Two coupled potential curves

(a) A particle on the line with two internal states has H = −d²/dx² + [[V₁, C], [C, V₂]] (ħ²/2m = 1), with V₁ = 4x², V₂ = x² − 6x + 2 and C = x. Enclose its lowest energy E₀.
(b) As in (a), with C = 3x.
(c) As in (a), with C = 5x.

Bounds are rounded outwards (lower ones down, upper ones up). Gaps and percentages come from the rounded numbers as printed.

(a) Each channel obeys −d²/dx² ≥ W′ − W² with a W of its own. So with Uᵢ = Vᵢ + Wᵢ′ − Wᵢ², H ≥ E if U₁ > E and (U₁ − E)(U₂ − E) ≥ C² everywhere.

Take W₁ = W₂ = 3x/4 − 9/4, and E = −13/2. Then
  U₁ − E = 55x²/16 + 27x/8 + 35/16 = (55/16)(x + 27/55)² + 299/220
  U₂ − E = 7x²/16 − 21x/8 + 67/16
  (U₁ − E)(U₂ − E) − C² = 385x⁴/256 − 483x³/64 + 703x²/128 + 537x/64 + 2345/256 = (x − 3)²[(385/256)(x + 27/55)² + 799/1760] + 29/16
so E₀ ≥ −13/2 = −6.5.

Upper bound. Put exp(−a(x − bᵢ)²/2) in channel i, with overlap exp(−a(b₁ − b₂)²/4). For a = 1, b₁ = 3 and b₂ = 3, the channels' energies are 1/2 + 2 + 36 = 77/2 and 1/2 + 1/2 − 7 = −6, and their coupling is 3. So E₀ ≤ 65/4 − √((89/4)² + 9) = 65/4 − √8065/4 < −6.201.

So −6.500 ≤ E₀ ≤ −6.201, a gap of 30% of the height above the lower adiabatic curve's minimum (1.00). Numerically (uncertified) E₀ ≈ −6.2060. On the same scale the lower bound misses it by 29%, and the upper by 0.50%.

(b) Take W₁ = W₂ = 4x/5 − 12/5, and E = −81/10. Then
  U₁ − E = 84x²/25 + 96x/25 + 157/50 = (84/25)(x + 4/7)² + 143/70
  U₂ − E = 9x²/25 − 54x/25 + 257/50
  (U₁ − E)(U₂ − E) − C² = 756x⁴/625 − 3672x³/625 + 1383x²/1250 + 8097x/625 + 40349/2500 = (756/625)(x² − 17x/7 − 8/3)² + (741/1750)(x − 791/247)² + 78929/24700
so E₀ ≥ −81/10 = −8.1.

For a = 1, b₁ = 3 and b₂ = 16/5, the channels' energies are 1/2 + 2 + 36 = 77/2 and 1/2 + 1/2 − 174/25 = −149/25, and their coupling is 93e^(−1/100)/10. So E₀ ≤ 1627/100 − √((2223/100)² + 8649e^(−1/50)/100) < −7.791.

So −8.100 ≤ E₀ ≤ −7.791, a gap of 30% of the height above the lower adiabatic curve's minimum (1.02). Numerically (uncertified) E₀ ≈ −7.7982. On the same scale the lower bound misses it by 30%, and the upper by 0.71%.

(c) Take W₁ = W₂ = 3x/4 − 5/2, and E = −67/6. Then
  U₁ − E = 55x²/16 + 15x/4 + 17/3 = (55/16)(x + 6/11)² + 613/132
  U₂ − E = 7x²/16 − 9x/4 + 23/3
  (U₁ − E)(U₂ − E) − C² = 385x⁴/256 − 195x³/32 − 221x²/48 + 16x + 391/9 = (x − 10/3)²[(385/256)(x + 302/231)² + 7331/22176] + 2(x − 451/216)² + 58121/23328
so E₀ ≥ −67/6 > −11.167.

For a = 1, b₁ = 16/5 and b₂ = 17/5, the channels' energies are 1/2 + 2 + 1024/25 = 2173/50 and 1/2 + 1/2 − 171/25 = −146/25, and their coupling is 33e^(−1/100)/2. So E₀ ≤ 1881/100 − √((493/20)² + 1089e^(−1/50)/4) < −10.761.

So −11.167 ≤ E₀ ≤ −10.761, a gap of 38% of the height above the lower adiabatic curve's minimum (1.06). Numerically (uncertified) E₀ ≈ −10.7699. On the same scale the lower bound misses it by 37%, and the upper by 0.84%.